Bose–Hubbard model on the rock-salt lattice at filling 1

Each site of the infinite rock-salt lattice (simple cubic, with A and B sites alternating) holds any number of bosons, n = b†b. An A site (1/2 of all) has 6 neighbours, and a B site has 6 neighbours.
H = −Σ_⟨ij⟩ K_ij + Σ u_i, with K_ij = b_i†b_j + h.c. and u = 30n(n − 1), to which B sites add 16n.
Bound e, the lowest energy per site at mean density ⟨n⟩ = 1.

Bounds and percentage ranges are rounded outwards (lower ends down, upper ends up). Gaps and other percentages come from the printed numbers.

Anderson's bound writes H as a sum of overlapping cluster Hamiltonians h, each at least its lowest level. A chemical potential handles the density: replacing u by v = u − 16n shifts e by −16. Each h conserves N = Σ n, so small N can be diagonalized (levels at or near the minimum are rounded down, to certified floors). For the tail of large N, h is bounded by a sum of one-site floors, since ±K_ij ≤ n_i + n_j.
A bond, from A to B, has h = −K₁₂ + (1/6)v₁ + (1/6)v₂. On |0, 2⟩, |1, 1⟩, |2, 0⟩ it is [10, −√2, 0; −√2, −8/3, −√2; 0, −√2, 14/3]. For N = 0…2 the lowest levels are 0, −3, −3.0779. For whole n the floor is 5n² − (26/3)n ≥ 8n − 40/3 on A and 5n² − 6n ≥ 8n − 9 on B, so h ≥ 8N − 67/3, which is at least 1.6666 from N = 3 on. So e ≥ 16 + 3 × (−3.0779) ≥ 6.766.

For the star of bonds around an A site, let h be 0.82u − 27.24n at the centre, plus the mean of 0.2u − 4n − 3.06K over its 6 neighbours. For N = 0…11 the lowest levels are 0, −27.297, −27.626, −27.896, −28.107, −28.253, −28.3286, −28.324, −26.838, −25.223, −23.485, −21.619. For whole n the floor is 24.6n² − 54.9n ≥ 1.4n − 31.7 on the centre and n² − (493/300)n ≥ 1.4n − 313/150 on each of 6 tips, so h ≥ 1.4N − 44.22, which is at least −27.42 from N = 12 on.
For the star of bonds around a B site, let h be 0.8u − 31.98n at the centre, plus the mean of 0.18u − 8.74n − 2.94K over its 6 neighbours. For N = 0…10 the lowest levels are 0, −19.261, −20.889, −22.465, −23.988, −25.454, −26.858, −28.1913, −28.165, −28.03, −27.788, and none is below −27.439 from there to N = 16. For whole n the floor is 24n² − 46.12n ≥ 1.64n − 23.76 on the centre and 0.9n² − (427/150)n ≥ 1.64n − 403/75 on each of 6 tips, so h ≥ 1.64N − 56, which is at least −28.12 from N = 17 on.
The stars add up to H with u replaced by u − 35.98n, so e ≥ 35.98 + 1/2 × (−28.3286) + 1/2 × (−28.1913) ≥ 7.720.

Trial states bound e from above. The best Gutzwiller product of one-site states that was found has n = 1. On-site energy 8 and hopping 0 give e ≤ 8.000. Products of clusters of 2 sites, holding 1/6 of the bonds, give 7.965. Those of 4 sites, holding 1/3 of the bonds, give 7.929. A pair gas starts from n = 1 everywhere, with energy 8. Exciting a bond to the normalized first-order correction to its two sites costs Δ = 52.033, with matrix element τ = 1.9325. Let ψ be the square root of a distribution that excites disjoint bonds with weight y² each, y = 0.037. As ψ ≥ 0 and no off-diagonal element of H is positive, other hops can be dropped, and a bond that is excited with probability w adds at most w(Δ − 2τ/y). The monomer–dimer recursion gives w ≥ 0.0013487. With 3 bonds per site that adds at most −0.2121, so e ≤ 7.788.

In the table, a cluster's bonds first have equal weights within a class, each with its share of its ends. Then each u, n and bond gets its own weight. The chemical potential is optimized for every entry. Sectors up to the listed N are certified one by one, on symmetric states, which hold the lowest level by Perron–Frobenius. Gaps from the reweighted bounds to 7.788 are relative to T = 0.423, the size of the retained hopping energy in the pair gas.
clusters | sites | N ≤ | states in the largest sector | e ≥ (equal) | e ≥ (reweighted) | gap | seconds
bonds | 2 | 24 | 25 | 6.766 | 6.766 | 242% | 0.1
4-rings | 4 | 8 | 55 | 7.339 | 7.339 | 106% | 0.07
two 4-rings on one bond | 6, 6 | 11 | 2240 | 7.447 | 7.529 | 61% | 2
stars | 7, 7 | 19 | 1231 | 7.611 | 7.722 | 16% | 2

Once averaged over the lattice's symmetries, a state has the same ⟨n⟩, ⟨u⟩ and ⟨K⟩ throughout each class, and reweighting exploits that. The optimum of the equally weighted stars has these uncertified averages:
part | averages | its best share of the class's u or K
α: 1 A site of degree 6 | ⟨n⟩ = 1.01, ⟨u⟩ = 1.18 | 0.82
β: 6 B sites of degree 1 | ⟨n⟩ = 1.00, ⟨u⟩ = 16.10 | 0.20
6 bonds α–β | ⟨K⟩ = 0.28 | 0.51
γ: 1 B site of degree 6 | ⟨n⟩ = 0.99, ⟨u⟩ = 16.19 | 0.80
δ: 6 A sites of degree 1 | ⟨n⟩ = 1.00, ⟨u⟩ = 0.24 | 0.18
6 bonds γ–δ | ⟨K⟩ = 0.27 | 0.49
After reweighting, ⟨u⟩ = 0.53 on A sites, ⟨u⟩ = 16.20 on B sites and ⟨K⟩ = 0.21 on bonds. Leaving the weights of n, of u or of the bonds unoptimized gives 7.658, 7.639 or 7.722. With all weights free, also making equivalent sites agree on every P(n) up to n = 4 adds nothing visible. Thus 7.722 ≤ e ≤ 7.788, and the Gutzwiller bound is too high by 50% to 66% of T.

With the hopping scaled by s, using reweighted stars:
s | e ≥ | Gutzwiller e ≤ | its largest |⟨b⟩|
1/4 | 7.985 | 8.000 | 0
1/2 | 7.939 | 8.000 | 0
3/4 | 7.855 | 8.000 | 0
5/4 | 7.530 | 8.000 | 0
3/2 | 7.262 | 8.000 | 0
2 | 6.431 | 7.608 | 0.55
As e is concave in s, the true hopping energy at s = 1 is at least (7.53 − 7.788)/0.25 = −1.032 and at most (7.788 − 7.939)/0.5 = −0.302.